Local energies for atoms coupled to cavities on a square pyramid

The bonds ⟨ij⟩ are 1–2, 1–4, 1–5, 2–3, 2–5, 3–4, 3–5, 4–5. N bosonic excitations hop by −Σ t(bᵢ†bⱼ + bⱼ†bᵢ). On sites 1, 2, 3 and 4 a two-level atom holds at most one, at energy δ, and elsewhere a cavity holds any number, at energy 0. Enclose the lowest eigenvalue E₀ for
  (a) N = 5; t = 1; δ = −3
  (b) N = 5; t = 2 on 1–2, 1–4, 2–3, 3–4 and 1 elsewhere; δ = 1
  (c) N = 5; t = 1; δ = −8

Bounds are rounded outwards (lower ones down, upper ones up). Percentages come from the rounded numbers as printed.

(a) Use the symmetric wavefunction ψ of the N positions, labelled by the sites' occupations. A hop from a site with n bosons then carries a factor n. No off-diagonal element is positive, so by Perron–Frobenius some ground state is nonnegative and has every symmetry. Up to the site permutations (1 2 3 4) and (1 3), the amplitudes (with their weights) are ψ₁ on 11111 (120), ψ₂ on 11102 (240), ψ₃ on 11003 (80), ψ₄ on 10103 (40), ψ₅ on 10004 (20), ψ₆ on 00005 (1). The weight w counts the configurations that share an amplitude, times N!/Π nᵢ!. H is symmetric for the squared norm Σ wψ², and ⟨H⟩ = Σ wψ(Hψ)/Σ wψ². On the amplitudes, H acts as
  (Hψ)₁ = −12ψ₁ − 4ψ₂
  (Hψ)₂ = −2ψ₁ − 11ψ₂ − 2ψ₃ − ψ₄
  (Hψ)₃ = −6ψ₂ − 6ψ₃ − 2ψ₄ − 2ψ₅
  (Hψ)₄ = −6ψ₂ − 4ψ₃ − 6ψ₄ − 2ψ₅
  (Hψ)₅ = −8ψ₃ − 4ψ₄ − 5ψ₅ − ψ₆
  (Hψ)₆ = −20ψ₅
The row sums are −16, −16, −16, −18, −18, −20, so E₀ ≥ −20 (Gershgorin).

For any positive ψ, the lowest level is a weighted average of the entry-by-entry ratios Hψ/ψ, as the overlap of ψ with that nonnegative ground state shows. So the least ratio is a lower bound (Barta), while ⟨H⟩ is an upper bound. ψ = (3, 3, 4, 4, 5, 6) gives Hψ = (−48, −51, −60, −68, −79, −100), with ratios of about −16, −17, −15, −17, −15.8, −16.67. The least gives E₀ ≥ −17, and ⟨H⟩ = (−17280 − 36720 − 19200 − 10880 − 7900 − 600)/(1080 + 2160 + 1280 + 640 + 500 + 36) ≤ −16.2535.

ψ = (10, 11, 12, 14, 15, 19) gives Hψ = (−164, −179, −196, −228, −246, −300), with ratios of about −16.4, −16.27, −16.33, −16.29, −16.4, −15.79. The least gives E₀ ≥ −82/5 = −16.4, and ⟨H⟩ = (−196800 − 472560 − 188160 − 127680 − 73800 − 5700)/(12000 + 29040 + 11520 + 7840 + 4500 + 361) ≤ −16.3144.

ψ = (36, 39, 43, 50, 54, 67) gives Hψ = (−588, −637, −700, −814, −881, −1080), with ratios of about −16.33, −16.33, −16.28, −16.28, −16.31, −16.12. The least gives E₀ ≥ −49/3 ≥ −16.3334, and ⟨H⟩ = (−2540160 − 5962320 − 2408000 − 1628000 − 951480 − 72360)/(155520 + 365040 + 147920 + 100000 + 58320 + 4489) ≤ −16.3148.

Hence −16.3334 ≤ E₀ ≤ −16.3148, a gap of 0.43% of the trial energy's depth below the best unsymmetrized configuration (at −12). Numerically (uncertified) E₀ ≈ −16.3149, so the lower bound has over 99% of the slack.

(b) Now
  (Hψ)₁ = 4ψ₁ − 4ψ₂
  (Hψ)₂ = −2ψ₁ − ψ₂ − 2ψ₃ − ψ₄
  (Hψ)₃ = −6ψ₂ + 2ψ₃ − 4ψ₄ − 2ψ₅
  (Hψ)₄ = −6ψ₂ − 8ψ₃ + 2ψ₄ − 2ψ₅
  (Hψ)₅ = −8ψ₃ − 4ψ₄ − 3ψ₅ − ψ₆
  (Hψ)₆ = −20ψ₅
The row sums are 0, −6, −10, −14, −16, −20, so E₀ ≥ −20.

ψ = (1, 1, 2, 2, 3, 5) gives Hψ = (0, −9, −16, −24, −38, −60), with ratios of about 0, −9, −8, −12, −12.67, −12. The least gives E₀ ≥ −38/3 ≥ −12.6667, and ⟨H⟩ = (−2160 − 2560 − 1920 − 2280 − 300)/(120 + 240 + 320 + 160 + 180 + 25) = −1844/209 ≤ −8.8229.

ψ = (1, 2, 4, 5, 9, 17) gives Hψ = (−4, −17, −42, −52, −96, −180), with ratios of about −4, −8.5, −10.5, −10.4, −10.67, −10.59. The least gives E₀ ≥ −32/3 ≥ −10.6667, and ⟨H⟩ = (−480 − 8160 − 13440 − 10400 − 17280 − 3060)/(120 + 960 + 1280 + 1000 + 1620 + 289) ≤ −10.0246.

ψ = (1, 3, 8, 10, 20, 39) gives Hψ = (−8, −31, −82, −102, −203, −400), with ratios of about −8, −10.33, −10.25, −10.2, −10.15, −10.26. The least gives E₀ ≥ −31/3 ≥ −10.3334, and ⟨H⟩ = (−960 − 22320 − 52480 − 40800 − 81200 − 15600)/(120 + 2160 + 5120 + 4000 + 8000 + 1521) ≤ −10.1983.

Hence −10.3334 ≤ E₀ ≤ −10.1983, a gap of 1.3% of the trial energy's depth below the best unsymmetrized configuration (at 0). Numerically E₀ ≈ −10.2005, so the lower bound has 98% of the slack.

(c) Now
  (Hψ)₁ = −32ψ₁ − 4ψ₂
  (Hψ)₂ = −2ψ₁ − 26ψ₂ − 2ψ₃ − ψ₄
  (Hψ)₃ = −6ψ₂ − 16ψ₃ − 2ψ₄ − 2ψ₅
  (Hψ)₄ = −6ψ₂ − 4ψ₃ − 16ψ₄ − 2ψ₅
  (Hψ)₅ = −8ψ₃ − 4ψ₄ − 10ψ₅ − ψ₆
  (Hψ)₆ = −20ψ₅
The row sums are −36, −31, −26, −28, −23, −20, so E₀ ≥ −36.

ψ = (2, 1, 1, 1, 1, 1) gives Hψ = (−68, −33, −26, −28, −23, −20), with ratios −34, −33, −26, −28, −23, −20. The least gives E₀ ≥ −34, and ⟨H⟩ = (−16320 − 7920 − 2080 − 1120 − 460 − 20)/(480 + 240 + 80 + 40 + 20 + 1) ≤ −32.4274.

ψ = (17, 6, 3, 3, 2, 2) gives Hψ = (−568, −199, −94, −100, −58, −40), with ratios of about −33.41, −33.17, −31.33, −33.33, −29, −20. The least gives E₀ ≥ −568/17 ≥ −33.4118, and ⟨H⟩ = (−1158720 − 286560 − 22560 − 12000 − 2320 − 80)/(34680 + 8640 + 720 + 360 + 80 + 4) ≤ −33.3207.

ψ = (63, 21, 9, 10, 5, 3) gives Hψ = (−2100, −700, −300, −332, −165, −100), with ratios of about −33.33, −33.33, −33.33, −33.2, −33, −33.33. The least gives E₀ ≥ −100/3 ≥ −33.3334, and ⟨H⟩ = (−15876000 − 3528000 − 216000 − 132800 − 16500 − 300)/(476280 + 105840 + 6480 + 4000 + 500 + 9) ≤ −33.3321.

Hence −33.3334 ≤ E₀ ≤ −33.3321, a gap of 0.098% of the trial energy's depth below the best unsymmetrized configuration (at −32). Numerically E₀ ≈ −33.33217, so the lower bound has 95% of the slack.